A lower bound worked in full for HMgSH, (4e, 4o)

The model geometry is planar Cs, with these bond lengths in Å: Mg–S 2.32; Mg–H1 1.69; S–H2 1.34. Angles: S–Mg–H1 180°, H2–S–Mg 94°. H is the Coulomb Hamiltonian of 4 electrons in the 4 natural orbitals of a ¹A′ CASSCF/cc-pVDZ solution, with 13 inner orbitals (11 a′, 2 a″) kept full.

Orbitals (Cs labels; main atomic weights; outer means beyond the valence shells):
1 (a″): S 3pπ
2 (a′): on S; S 3p 83%, S 3s 9%
3 (a′): outer
4 (a″): outer S d

With E_pq = Σ_σ a†_pσ a_qσ, and leaving out the constant energy of the nuclei and inner orbitals, H = Σ h_pq E_pq + ½ Σ (pq|rs)(E_pq E_rs − δ_qr E_ps). The integrals below, rounded to whole millihartrees (mEh), define this finite model, whose lower bounds say nothing about the continuum. Those not related to them by permutation symmetry are zero.
h₁₁ = −1548, h₂₂ = −1617, h₃₃ = −981, h₄₄ = −926, h₁₄ = 134, h₂₃ = −145
(11|11) = 437, (22|22) = 451, (33|33) = 443, (44|44) = 438, (11|22) = 392, (11|33) = 396, (11|44) = 413, (22|33) = 435, (22|44) = 423, (33|44) = 412
(12|12) = 29, (13|13) = 38, (14|14) = 74, (23|23) = 100, (24|24) = 72, (34|34) = 17
(11|14) = −39, (11|23) = 29, (12|13) = −9, (12|24) = −25, (12|34) = −10, (13|24) = 19, (13|34) = −2, (14|22) = −60, (14|23) = −56, (14|33) = −44, (14|44) = −52, (22|23) = 77, (23|33) = 64, (23|44) = 49, (24|34) = 8

Enclose its lowest singlet energy E by a trial state and a certificate short enough to check.

Energy bounds are rounded outwards (lower ones down, upper ones up), and floors on eigenvalues and the certificate's constant are rounded down. Gaps come from the printed energies.

The determinant Φ with occupations |2200⟩ has E₀ = 2h₁₁ + 2h₂₂ + (11|11) + (22|22) + 4(11|22) − 2(12|12) = −3932. These orthogonal functions have its spin:
E₃₂E₄₁Φ, with squared norm 4 and coupling to Φ −2(13|24) + 4(14|23) = −262
E₃₂²Φ/2, with coupling to Φ (23|23) = 100, lies −2h₂₂ + 2h₃₃ − (22|22) + (33|33) − 4(11|22) + 4(11|33) + 2(12|12) − 2(13|13) = 1262 above it
E₄₂²Φ/2, with coupling to Φ (24|24) = 72
E₄₁²Φ/2, with coupling to Φ (14|14) = 74
E₃₁²Φ/2, with coupling to Φ (13|13) = 38
On Φ and these, H − E₀ has the lower triangle [0; −262, 5708; 100, −204, 1262; 72, −18, 17, 1363; 74, −204, 0, 29, 1283; 38, −18, 29, 0, 17, 1170]. The coefficients 1, 0.04, −0.07, −0.05, −0.05, −0.03 give E ≤ −3932 − 26.345/1.0172 ≤ −3957.89. Full CI, which is numerically exact, gives E ≤ −3958.537, so the correlation energy E₀ − E is 26.537 mEh.

On 4 electrons, H is a sum over pairs of K = (h + h′)/3 + v, where h and h′ act on the pair's two electrons and v is their repulsion. A singlet has on average 3 singlet and 3 triplet pairs. Each costs at least K's lowest eigenvalue for its spin (the D condition). The normalized pair 11 has 2×(−1548)/3 + 437 = −595.0, and 12 has (−1548 − 1617)/3 + 392 ± 29. Here are K's blocks, as rounded lower triangles, each with a floor on its eigenvalues that was proved by exact elimination.
Singlet 11, 14, 22, 23, 33, 44: [−595.0; 8.0, −337.7; 29.0, −35.4, −627.0; −12.7, 9.0, 40.5, −331.0; 38.0, −2.8, 100.0, 22.2, −211.0; 74.0, −10.4, 72.0, 11.3, 17.0, −179.3] ≥ −668.5
Singlet 12, 13, 24, 34: [−634.0; −28.3, −409.0; −40.3, −66.0, −352.7; −37.0, −1.3, 8.7, −206.7] ≥ −648.6
Triplet 12, 13, 24, 34: [−692.0; −10.3, −485.0; −9.7, 46.0, −496.7; 75.0, −2.7, −7.3, −240.7] ≥ −704.8
Triplet 14, 23: [−485.7; −29.0, −531.0] ≥ −545.2
So E ≥ −3×668.5 − 3×704.8 = −4119.9, a gap of 608% of the correlation energy.

Holes give the Q condition. The full shell has the Fock elements F₁₁ = −1548 + 437 + 2×392 − 29 + 2×396 − 38 + 2×413 − 74 = 1150, F₂₂ = −1617 + 451 + 2×392 − 29 + 2×435 − 100 + 2×423 − 72 = 1133, F₃₃ = −981 + 443 + 2×396 − 38 + 2×435 − 100 + 2×412 − 17 = 1793, F₄₄ = −926 + 438 + 2×413 − 74 + 2×423 − 72 + 2×412 − 17 = 1845, F₁₄ = −138 and F₂₃ = 153, and the energy tr(h + F) = 849. Its 4 holes have −F for h and the same repulsion, and form 3 singlet and 3 triplet pairs.
Singlet 11, 14, 22, 23, 33, 44: [−329.7; 9.9, −511.3; 29.0, −35.4, −304.3; −12.7, 9.0, 36.8, −440.3; 38.0, −2.8, 100.0, 18.4, −752.3; 74.0, −8.5, 72.0, 11.3, 17.0, −792.0] ≥ −812.8
Singlet 12, 13, 24, 34: [−340.0; −31.0, −547.0; −39.0, −66.0, −497.7; −37.0, 0, 6.0, −783.7] ≥ −786.9
Triplet 12, 13, 24, 34: [−398.0; −13.0, −623.0; −11.0, 46.0, −641.7; 75.0, −4.0, −10.0, −817.7] ≥ −831.1
Triplet 14, 23: [−659.3; −29.0, −640.3] ≥ −680.4
So E ≥ 849 − 3×812.8 − 3×831.1 = −4082.7, a gap of 468%.

Subtracting squares first does better. Let γ_pq = ⟨E_pq⟩ and Γ_pq,rs = Σ_στ ⟨a†_pσ a†_qτ a_sτ a_rσ⟩ = Γ_qp,sr = Γ_rs,pq in a real state, so that ⟨H⟩ = Σ h_pq γ_pq + ½ Σ (pr|qs) Γ_pq,rs. ‖B‖² is ⟨B†B⟩ summed over any spin components, P†_pq = a†_p↑a†_q↓ + a†_q↑a†_p↓ (one term if p = q), and σ_pq = a†_p σ a_q with Pauli's matrices.
s₁ = ‖σ₂₂ + 0.96σ₃₃ + 0.32σ₁₄‖² = 3γ₂₂ + 2.7648γ₃₃ + 0.3072γ₄₄ − 0.2048Γ₁₄,₁₄ − 0.1024Γ₁₄,₄₁ − 3Γ₂₂,₂₂ − 1.92Γ₂₃,₂₃ − 3.84Γ₂₃,₃₂ − 2.7648Γ₃₃,₃₃ − 1.28Γ₁₂,₂₄ − 0.64Γ₁₂,₄₂ − 1.2288Γ₁₃,₃₄ − 0.6144Γ₁₃,₄₃
s₂ = ‖P†₁₁ + 0.64P†₂₂ + 0.08P†₄₄ + 0.07P†₃₃‖² = 1.4209 − γ₁₁ − 0.4096γ₂₂ − 0.0049γ₃₃ − 0.0064γ₄₄ + 0.5Γ₁₁,₁₁ + 0.2048Γ₂₂,₂₂ + 0.00245Γ₃₃,₃₃ + 0.0032Γ₄₄,₄₄ + 0.64Γ₁₁,₂₂ + 0.07Γ₁₁,₃₃ + 0.08Γ₁₁,₄₄ + 0.0448Γ₂₂,₃₃ + 0.0512Γ₂₂,₄₄ + 0.0056Γ₃₃,₄₄
s₃ = ‖E₂₃ − 0.83E₁₄ + 0.15E₃₂ − 0.13E₄₁‖² = 0.0169γ₁₁ + 0.0225γ₂₂ + γ₃₃ + 0.6889γ₄₄ + 0.7058Γ₁₄,₄₁ + 1.0225Γ₂₃,₃₂ + 0.2158Γ₁₁,₄₄ − 0.509Γ₁₂,₄₃ − 1.699Γ₁₃,₄₂ + 0.3Γ₂₂,₃₃
s₄ = ‖E₁₂ − 0.95E₄₃ + 0.82E₃₄ − 0.66E₂₁‖² = 0.4356γ₁₁ + γ₂₂ + 0.9025γ₃₃ + 0.6724γ₄₄ + 1.4356Γ₁₂,₂₁ + 1.5749Γ₃₄,₄₃ − 1.32Γ₁₁,₂₂ − 2.9824Γ₁₃,₂₄ + 2.894Γ₁₄,₂₃ − 1.558Γ₃₃,₄₄
s₅ = ‖P†₂₃ − 0.95P†₁₄ + 0.65P†₂₂ + 0.07P†₃₃‖² = 4.2324 − 0.9025γ₁₁ − 1.4225γ₂₂ − 1.0049γ₃₃ − 0.9025γ₄₄ − 1.44γ₂₃ + 0.9025Γ₁₄,₁₄ + 0.9025Γ₁₄,₄₁ + 0.21125Γ₂₂,₂₂ + Γ₂₃,₂₃ + Γ₂₃,₃₂ + 0.00245Γ₃₃,₃₃ − 1.235Γ₁₄,₂₂ − 1.9Γ₁₄,₂₃ − 1.9Γ₁₄,₃₂ − 0.133Γ₁₄,₃₃ + 1.3Γ₂₂,₂₃ + 0.0455Γ₂₂,₃₃ + 0.14Γ₂₃,₃₃
s₆ = ‖E₂₄ + 0.57E₁₃ + 0.08E₄₂ + 0.07E₃₁‖² = 0.0049γ₁₁ + 0.0064γ₂₂ + 0.3249γ₃₃ + γ₄₄ + 0.3298Γ₁₃,₃₁ + 1.0064Γ₂₄,₄₂ + 0.0798Γ₁₁,₃₃ + 0.2312Γ₁₂,₃₄ + 1.1512Γ₁₄,₃₂ + 0.16Γ₂₂,₄₄
s₇ = ‖σ₂₄ + 0.47σ₁₃ + 0.03σ₃₁ − 0.03σ₄₂‖² = 0.0027γ₁₁ + 0.0027γ₂₂ + 0.6627γ₃₃ + 3γ₄₄ − 0.4436Γ₁₃,₁₃ − 0.2218Γ₁₃,₃₁ − 2.0018Γ₂₄,₂₄ − 1.0009Γ₂₄,₄₂ − 0.0846Γ₁₁,₃₃ − 0.0318Γ₁₂,₃₄ − 0.0636Γ₁₂,₄₃ − 1.8764Γ₁₄,₂₃ − 0.9382Γ₁₄,₃₂ + 0.18Γ₂₂,₄₄
s₈ = ‖E₁₂ − 0.76E₂₁ + 0.64E₁₃‖² = 0.5776γ₁₁ + γ₂₂ + 0.4096γ₃₃ + 1.28γ₂₃ + 1.5776Γ₁₂,₂₁ + 0.4096Γ₁₃,₃₁ − 1.52Γ₁₁,₂₂ − 0.9728Γ₁₁,₂₃ + 1.28Γ₁₂,₃₁
s₉ = ‖P†₁₃ + 0.87P†₂₄ − 0.26P†₁₂‖² = 3.649 − 1.0676γ₁₁ − 0.8245γ₂₂ − γ₃₃ − 0.7569γ₄₄ + 0.4524γ₁₄ + 0.52γ₂₃ + 0.0676Γ₁₂,₁₂ + 0.0676Γ₁₂,₂₁ + Γ₁₃,₁₃ + Γ₁₃,₃₁ + 0.7569Γ₂₄,₂₄ + 0.7569Γ₂₄,₄₂ − 0.52Γ₁₂,₁₃ − 0.4524Γ₁₂,₂₄ − 0.52Γ₁₂,₃₁ − 0.4524Γ₁₂,₄₂ + 1.74Γ₁₃,₂₄ + 1.74Γ₁₃,₄₂
s₁₀ = ‖P†₂₂ − 0.65P†₁₁ + 0.05P†₃₃ + 0.02P†₄₄‖² = 1.4254 − 0.4225γ₁₁ − γ₂₂ − 0.0025γ₃₃ − 0.0004γ₄₄ + 0.21125Γ₁₁,₁₁ + 0.5Γ₂₂,₂₂ + 0.00125Γ₃₃,₃₃ + 0.0002Γ₄₄,₄₄ − 0.65Γ₁₁,₂₂ − 0.0325Γ₁₁,₃₃ − 0.013Γ₁₁,₄₄ + 0.05Γ₂₂,₃₃ + 0.02Γ₂₂,₄₄ + 0.001Γ₃₃,₄₄

In ⟨H⟩ − 9.2s₁ − 253s₂ − 209s₃ − 72s₄ − 38s₅ − 175s₆ − 85.6s₇ − 20.3s₈ − 84.6s₉ − 13s₁₀, these coefficients change:
constant: −1.4209×253 − 4.2324×38 − 3.649×84.6 − 1.4254×13 ≥ −847.56
γ₁₁: −1548 + 253 − 0.0169×209 − 0.4356×72 + 0.9025×38 − 0.0049×175 − 0.0027×85.6 − 0.5776×20.3 + 1.0676×84.6 + 0.4225×13 ≈ −1212.6
γ₂₂: −1617 − 3×9.2 + 0.4096×253 − 0.0225×209 − 72 + 1.4225×38 − 0.0064×175 − 0.0027×85.6 − 20.3 + 0.8245×84.6 + 13 ≈ −1502.52
γ₃₃: −981 − 2.7648×9.2 + 0.0049×253 − 209 − 0.9025×72 + 1.0049×38 − 0.3249×175 − 0.6627×85.6 − 0.4096×20.3 + 84.6 + 0.0025×13 ≈ −1278.26
γ₄₄: −926 − 0.3072×9.2 + 0.0064×253 − 0.6889×209 − 0.6724×72 + 0.9025×38 − 175 − 3×85.6 + 0.7569×84.6 + 0.0004×13 ≈ −1453.07
γ₁₄: 268 − 0.4524×84.6 ≈ 229.73
γ₂₃: −290 + 1.44×38 − 1.28×20.3 − 0.52×84.6 ≈ −305.26
Γ₁₁,₁₁: 218.5 − 0.5×253 − 0.21125×13 ≈ 89.25
Γ₁₂,₁₂: 392 − 0.0676×84.6 ≈ 386.28
Γ₁₂,₂₁: 29 − 1.4356×72 − 1.5776×20.3 − 0.0676×84.6 ≈ −112.11
Γ₁₃,₁₃: 396 + 0.4436×85.6 − 84.6 ≈ 349.37
Γ₁₃,₃₁: 38 − 0.3298×175 + 0.2218×85.6 − 0.4096×20.3 − 84.6 ≈ −93.64
Γ₁₄,₁₄: 413 + 0.2048×9.2 − 0.9025×38 ≈ 380.59
Γ₁₄,₄₁: 74 + 0.1024×9.2 − 0.7058×209 − 0.9025×38 ≈ −106.87
Γ₂₂,₂₂: 225.5 + 3×9.2 − 0.2048×253 − 0.21125×38 − 0.5×13 ≈ 186.76
Γ₂₃,₂₃: 435 + 1.92×9.2 − 38 ≈ 414.66
Γ₂₃,₃₂: 100 + 3.84×9.2 − 1.0225×209 − 38 ≈ −116.37
Γ₂₄,₂₄: 423 + 2.0018×85.6 − 0.7569×84.6 ≈ 530.32
Γ₂₄,₄₂: 72 − 1.0064×175 + 1.0009×85.6 − 0.7569×84.6 ≈ −82.48
Γ₃₃,₃₃: 221.5 + 2.7648×9.2 − 0.00245×253 − 0.00245×38 − 0.00125×13 ≈ 246.21
Γ₃₄,₄₃: 17 − 1.5749×72 ≈ −96.39
Γ₄₄,₄₄: 219 − 0.0032×253 − 0.0002×13 ≈ 218.19
Γ₁₁,₂₂: 29 − 0.64×253 + 1.32×72 + 1.52×20.3 + 0.65×13 ≈ 1.43
Γ₁₁,₂₃: −18 + 0.9728×20.3 ≈ 1.75
Γ₁₁,₃₃: 38 − 0.07×253 − 0.0798×175 + 0.0846×85.6 + 0.0325×13 ≈ 13.99
Γ₁₁,₄₄: 74 − 0.08×253 − 0.2158×209 + 0.013×13 ≈ 8.83
Γ₁₂,₁₃: 58 + 0.52×84.6 ≈ 101.99
Γ₁₂,₂₄: −50 + 1.28×9.2 + 0.4524×84.6 ≈ 0.05
Γ₁₂,₃₁: −18 − 1.28×20.3 + 0.52×84.6 ≈ 0.01
Γ₁₂,₃₄: 38 − 0.2312×175 + 0.0318×85.6 ≈ 0.26
Γ₁₂,₄₂: −120 + 0.64×9.2 + 0.4524×84.6 ≈ −75.84
Γ₁₂,₄₃: −112 + 0.509×209 + 0.0636×85.6 ≈ −0.17
Γ₁₃,₂₄: −20 + 2.9824×72 − 1.74×84.6 ≈ 47.53
Γ₁₃,₃₄: −4 + 1.2288×9.2 ≈ 7.3
Γ₁₃,₄₂: −112 + 1.699×209 − 1.74×84.6 ≈ 95.89
Γ₁₃,₄₃: −88 + 0.6144×9.2 ≈ −82.35
Γ₁₄,₂₂: −50 + 1.235×38 = −3.07
Γ₁₄,₂₃: −20 − 2.894×72 + 1.9×38 + 1.8764×85.6 ≈ 4.45
Γ₁₄,₃₂: 38 + 1.9×38 − 1.1512×175 + 0.9382×85.6 ≈ −10.95
Γ₁₄,₃₃: −4 + 0.133×38 ≈ 1.05
Γ₂₂,₂₃: 154 − 1.3×38 = 104.6
Γ₂₂,₃₃: 100 − 0.0448×253 − 0.3×209 − 0.0455×38 − 0.05×13 ≈ 23.59
Γ₂₂,₄₄: 72 − 0.0512×253 − 0.16×175 − 0.18×85.6 − 0.02×13 ≈ 15.38
Γ₂₃,₃₃: 128 − 0.14×38 = 122.68
Γ₃₃,₄₄: 17 − 0.0056×253 + 1.558×72 − 0.001×13 ≈ 127.75
Sharing each, unrounded, among its equal moments gives new integrals, and a new K.
Singlet 11, 14, 22, 23, 33, 44: [−629.89; −1.01, −614.83; 1.43, −2.17, −628.16; 1.24, −3.25, 2.01, −628.64; 13.99, 0.75, 23.59, 14.80, −359.76; 8.83, −19.39, 15.38, 11.31, 127.75, −532.34] ≥ −630.91
Singlet 12, 13, 24, 34: [−630.87; 0.12, −574.56; 0.39, 71.71, −537.35; 0.04, 0.77, 6.12, −594.83] ≥ −630.91
Triplet 12, 13, 24, 34: [−406.65; 0.12, −387.27; −0.34, −24.18, −372.40; 0.22, 6.54, −9.88, −402.05] ≥ −406.67
Triplet 14, 23: [−401.10; 7.70, −395.89] ≥ −406.63
So E ≥ −847.56 − 3×630.91 − 3×406.67 = −3960.30, a gap of 6.6%, and with the short trial state −3960.30 ≤ E ≤ −3957.89.

What each square buys, with the weights optimized afresh each time:
square | E ≥ with those up to it | E ≥ with all but it
s₁ | −4083.0 | −4021.7
s₂ | −4058.2 | −4035.3
s₃ | −4026.3 | −4012.4
s₄ | −4008.1 | −3978.3
s₅ | −3991.6 | −3979.3
s₆ | −3988.3 | −3976.7
s₇ | −3983.6 | −3964.9
s₈ | −3979.9 | −3977.2
s₉ | −3971.9 | −3977.8
s₁₀ | −3960.0 | −3971.9

A semidefinite program over all squares of aa, a†a† and a†a (DQG) certifies −3958.981 (a gap of 1.7%, in 0.04 s). Adding T1 and T2′, the sums of two squares of cubic operators whose three-electron terms cancel, gives −3958.538 (exact but for rounding).